Barta bounds for the 4fδ level of ON¹⁴⁺ at R = 1.2

An electron in ℝ³ has H = −½Δ − 8/r_A − 7/r_B in atomic units, with A and B fixed 1.2 apart. With ξ = (r_A+r_B)/1.2 and η = (r_B−r_A)/1.2, 4fδ is ρ²e^(2iφ)f(ξ)g(η), in cylindrical ρ and φ, where f has no node and g has one node. We enclose its energy E without any integral.

Bounds are rounded outwards (lower ones down, upper ones up). Gaps come from the printed bounds.

For E = −(25/18)p², 2r_Ar_B(H−E) acts on fg as the sum of
X = −(ξ²−1)∂² − 6ξ∂ + p²(ξ²−1) − 18ξ and Y = −(1−η²)∂² + 6η∂ + p²(1−η²) − 1.2η.
X's lowest eigenvalue α and Y's second β grow with p and cancel at 4fδ, so α + β ≥ 0 at some p proves E ≥ −(25/18)p². Barta's inequality, applied between the nodes, keeps them within the ranges of Xf/f and Yg/g for trial functions with the right numbers of nodes. These ratios have poles unless Xf and Yg vanish at the nodes.

From below, take p = 2.205, t = (ξ−1)/(ξ+1) in [0,1), and f = (ξ+1)^(1.09) e^(−2.205ξ)h(t). Then Xf/f has the term (4.41×4.09 − 18)ξ ≥ 0.0369, and the rest is −8.0769 − 3.3681t − [t(1−t)²h″ + (3 − 8.64t − 3.18t²)h′]/h. Put h = exp(∫v dt) with v = 0.31. That makes the rest
−9.0069 − 0.7858t + 1.178t² − 0.0961t³,
whose turning and end values are −9.0069 at t = 0, −9.1417 at 0.35 and −8.7108 at 1. Adding the ξ term's 0.0369, α ≥ −9.105.
Put g = (η−0.06)exp(∫v dη) with v = ℓ + (η−0.06)(0.55 − 0.02η), where ℓ ≈ 0.1807 has the least degree that makes Yg vanish at 0.06. Then Yg/g = 4.8620 − 1.2η − 4.8620η² − (1−η²)(0.5730 + 0.1228η + 0.2979η² − 0.0220η³ + 0.0004η⁴) + 6η(0.1477 + 0.5512η − 0.02η²) − (−4.9217 − 0.4013η − 1.1η² + 0.04η³), the last bracket coming from differentiating the factor (η−0.06). That is
9.2107 − 0.0356η − 0.1797η² − 0.0152η³ + 0.2975η⁴ − 0.0220η⁵ + 0.0004η⁶,
whose turning and end values are 9.4017 at η = −1, 9.2043 at −0.46, 9.2125 at −0.10, 9.1579 at 0.63 and 9.2561 at 1. So β ≥ 9.157, α + β ≥ 0.052, and E ≥ −(25/18)(2.205)² ≥ −6.753. Here and below, coefficients are shown rounded, but each step and value uses the exact ones.

From above, take p = 2.175, and f = (ξ+1)^(1.13) e^(−2.175ξ)h(t). Then Xf/f has the term (4.35×4.13 − 18)ξ ≤ −0.0345, and the rest is −8.3055 − 3.5369t − [t(1−t)²h″ + (3 − 8.44t − 3.26t²)h′]/h. Put h = exp(∫v dt) with v = 0.3. That makes the rest
−9.2055 − 1.0949t + 1.158t² − 0.09t³,
whose turning and end values are −9.2055 at t = 0, −9.4747 at 0.50 and −9.2324 at 1. Adding the ξ term's −0.0345, α ≤ −9.240.
Put g = (η−0.06)exp(∫v dη) with v = ℓ + (η−0.06)(0.5), where ℓ ≈ 0.1807 has the least degree that makes Yg vanish at 0.06. Then Yg/g = 4.7306 − 1.2η − 4.7306η² − (1−η²)(0.5227 + 0.1507η + 0.25η²) + 6η(0.1507 + 0.5η) − (−5.0217 − 0.3613η − η²)
= 9.2296 − 0.0854η − 0.4579η² + 0.1507η³ + 0.25η⁴,
whose turning and end values are 8.9565 at η = −1, 9.2335 at −0.09, 9.0476 at 0.81 and 9.0869 at 1. So β ≤ 9.234, α + β ≤ −0.006, and E ≤ −(25/18)(2.175)² ≤ −6.57.

At p = 2.205, α's floor −9.105 becomes −11.41 without the coefficient 0.31. At p = 2.205, β's floor 9.157 becomes 8.18 with the node 0.06 at 0.01, 8.39 with the node 0.06 at 0.11, 5.90 without the coefficient 0.55 and 9.144 without the coefficient −0.02. Without (ξ+1)^(1.09), Xf/f would fall like −4.77ξ and give no bound.

Tuning p, the nodes and the polynomials in the two exponents, of the listed degrees in t and η, gives these bounds on E. It starts from a fit to the finite-difference results below. The slack is how far the floors lie under α and β at the true p.
degrees | lower | upper | gap/(−E) | slack under α, β | time
0, 1 | −8.85 | −5.72 | 47% | 2, 3 | 20 ms
0, 2 | −7.40 | −6.24 | 17% | 2, 0.02 | 50 ms
1, 3 | −6.712 | −6.611 | 1.5% | 0.01, 0.01 | 70 ms
1, 4 | −6.708 | −6.629 | 1.2% | 0.01, 0.001 | 70 ms
2, 5 | −6.7034 | −6.7015 | 0.028% | 0.003, 0.0006 | 70 ms
3, 7 | −6.70225 | −6.70214 | 0.0016% | 3×10⁻⁵, 7×10⁻⁶ | 0.1 s
4, 9 | −6.7022372 | −6.7022339 | 4.9×10⁻⁵% | 5×10⁻⁶, <10⁻⁶ | 0.2 s

Finite differences, uncertified, give E ≈ −6.70224 and α = −β ≈ −9.174, with g vanishing at η ≈ 0.062.